Zero-point energy of ¹²C¹⁴N from local energies

The ²Σ⁺ state of ¹²C¹⁴N, not rotating and with electron spin ignored, is modelled in cm⁻¹ on the whole line by

H = −13.8 d²/dx² + V, V = 76800y² + 1000y³ + 1000y⁴, y = 1 − e⁻ˣ < 1.

Here x = 2.3(r − 1.178) for a bond length r in Å, and the reduced mass 6.4622 u gives the kinetic coefficient K = 13.8. V was fitted to CCSD(T)/def2-TZVPP energies from 0.99 to 1.45 Å (rms error 20 cm⁻¹ about its unrounded minimum) and made to keep a single well outside that range; the rounded numbers define H.

Enclose the lowest eigenvalue E₀, and test the spectroscopic formulas for ¹²C¹⁴N against it. All claims are about this model, not about experiment.

Bounds, including any figure marked "at least", are rounded outwards (lower ones down, upper ones up). Slacks and percentages come from the printed numbers.

Expanding, V = 76800(x² − 0.987x³ + 0.5768x⁴ + …). Perturbation theory then gives levels Y₀₀ + ωₑ(v + ½) − ωₑxₑ(v + ½)², with ωₑ = 2√(13.8·76800) = 2058.970617, ωₑxₑ = 13.265324 and Dunham's constant Y₀₀ = 0.044410.

A Morse curve D(y − η)² has levels (2v + 1)√(KD)(1 − η) − K(v + ½)². With D = 76570 and η = −7×10⁻⁵, V minus that curve is about −0.0003752 − 10.72y + 230y² + 1000y³ + 1000y⁴, which is at least −0.12 (lowest at y = 0.020). So

E₀ ≥ √(13.8·76570)·1.00007 − 13.8/4 − 0.12 ≥ 1024.4.

For A = d/dx + W(y), H = K A†A + U with U = V − KW² + K(1 − y)dW/dy, so E₀ ≥ min U. A linear W repeats the Morse comparison. A term wy² in W would cancel the 1000y³ at w ≈ 0.486, and keeps U bounded below for |w| < √(1000/13.8) = 8.51. Take

W = −0.49349 + 74.604y + 0.486y²,
U ≈ 1026.1745 + 0.009052y − 14.24y² − 0.7082y³ + 996.7y⁴.

U has minima 1026.1233 at y = −0.084 and 1026.1239 at y = 0.085, so E₀ ≥ 1026.123. That removes 95% of the Morse bound's slack. It is still 0.090 under the best upper bound below, 1026.212796. In an uncertified grid solution the discarded K⟨A†A⟩ accounts for 2.1×10⁻⁵ cm⁻¹, and the rest is the mean of U above the bound.

From above, take φ = exp(−74.11x − 74.6e⁻ˣ). Integrating by parts, 149.2⟨yⁿ⁺¹⟩ = (0.98 − n)⟨yⁿ⟩ + n⟨yⁿ⁻¹⟩, so ⟨y⟩ = 0.006568, ⟨y²⟩ = 0.00670153239, ⟨y³⟩ = 4.2233×10⁻⁵ and ⟨y⁴⟩ = 0.000134178. The kinetic energy is 13.8·74.11/2, and

E₀ ≤ ⟨H⟩ ≈ 511.359000 + 514.677688 + 0.042233 + 0.134178, at most 1026.21310.

The local energy Hφ/φ ≈ 1026.17 − 20.59y + 0.792y² + 1000y³ + 1000y⁴ has variance σ² = 1.7102. Also V ≥ 76600(y + 0.0002)² − 1, which puts E₁ above 3052. Temple's inequality, E₀ ≥ ⟨H⟩ − σ²/(E₁ − ⟨H⟩), then lowers ⟨H⟩ by 1.7102/(3052 − 1026.21310) ≈ 0.000844, to E₀ ≥ 1026.21225.

Now multiply φ by a polynomial F(y). Any positive ψ gives Barta's bound E₀ ≥ min Hψ/ψ, which is the factorization with W = −ψ′/ψ; a linear program chooses F for it. Temple's bound uses the F of lowest energy (Ritz's). Each slack is the distance below 1026.212796, relative to the anharmonic shift |E₀ − ωₑ/2| = 3.27.

degree ≤ | Barta | slack | Temple | slack | Ritz (upper) | time
0 | 936.4 | 2750% | 1026.21225 | 0.017% | 1026.21310 | 200 ms
2 | 1024.9 | 40% | 1026.21223 | 0.017% | 1026.21309 | 400 ms
4 | 1026.03 | 5.6% | 1026.212792 | 0.00012% | 1026.212796 | 500 ms
6 | 1026.2095 | 0.10% | 1026.212795 | 3.1×10⁻⁵% | 1026.212796 | 700 ms
8 | 1026.212747 | 0.0015% | 1026.212795 | 3.1×10⁻⁵% | 1026.212796 | 1.2 s

Barta's certificate for degree ≤ 6 is F = 1 + 0.0035796y − 0.001523y² − 0.16085y³ − 0.2435y⁴ − 0.1845y⁵. Its local energy dips to 1026.20962 at y = −0.160, 1026.20958 at y = −0.009 and 1026.20959 at y = 0.127, while φ has an rms width of 0.082 in y. Sturm's theorem shows that neither F nor (H − 1026.2095)(Fφ)/φ has a root with y ≤ 1.

Barta's bound passes Temple's for φ alone at degree 8. For ¹²C¹⁴N the best enclosure is 1026.212795 ≤ E₀ ≤ 1026.212796 cm⁻¹. Hence ωₑ/2 = 1029.49 is too high by at least 3.2, ωₑ/2 − ωₑxₑ/4 = 1026.1690 is too low by at least 0.043 and ωₑ/2 − ωₑxₑ/4 + Y₀₀ = 1026.213388 is too high by at least 0.00059.

Gaps and ratios use the printed bounds unless stated. Intermediate decimals and uncertified values are each rounded from full precision, but the tested formulas use the printed constants. The final lower bound is the table's at degree 6, and the worked certificates are lower rungs.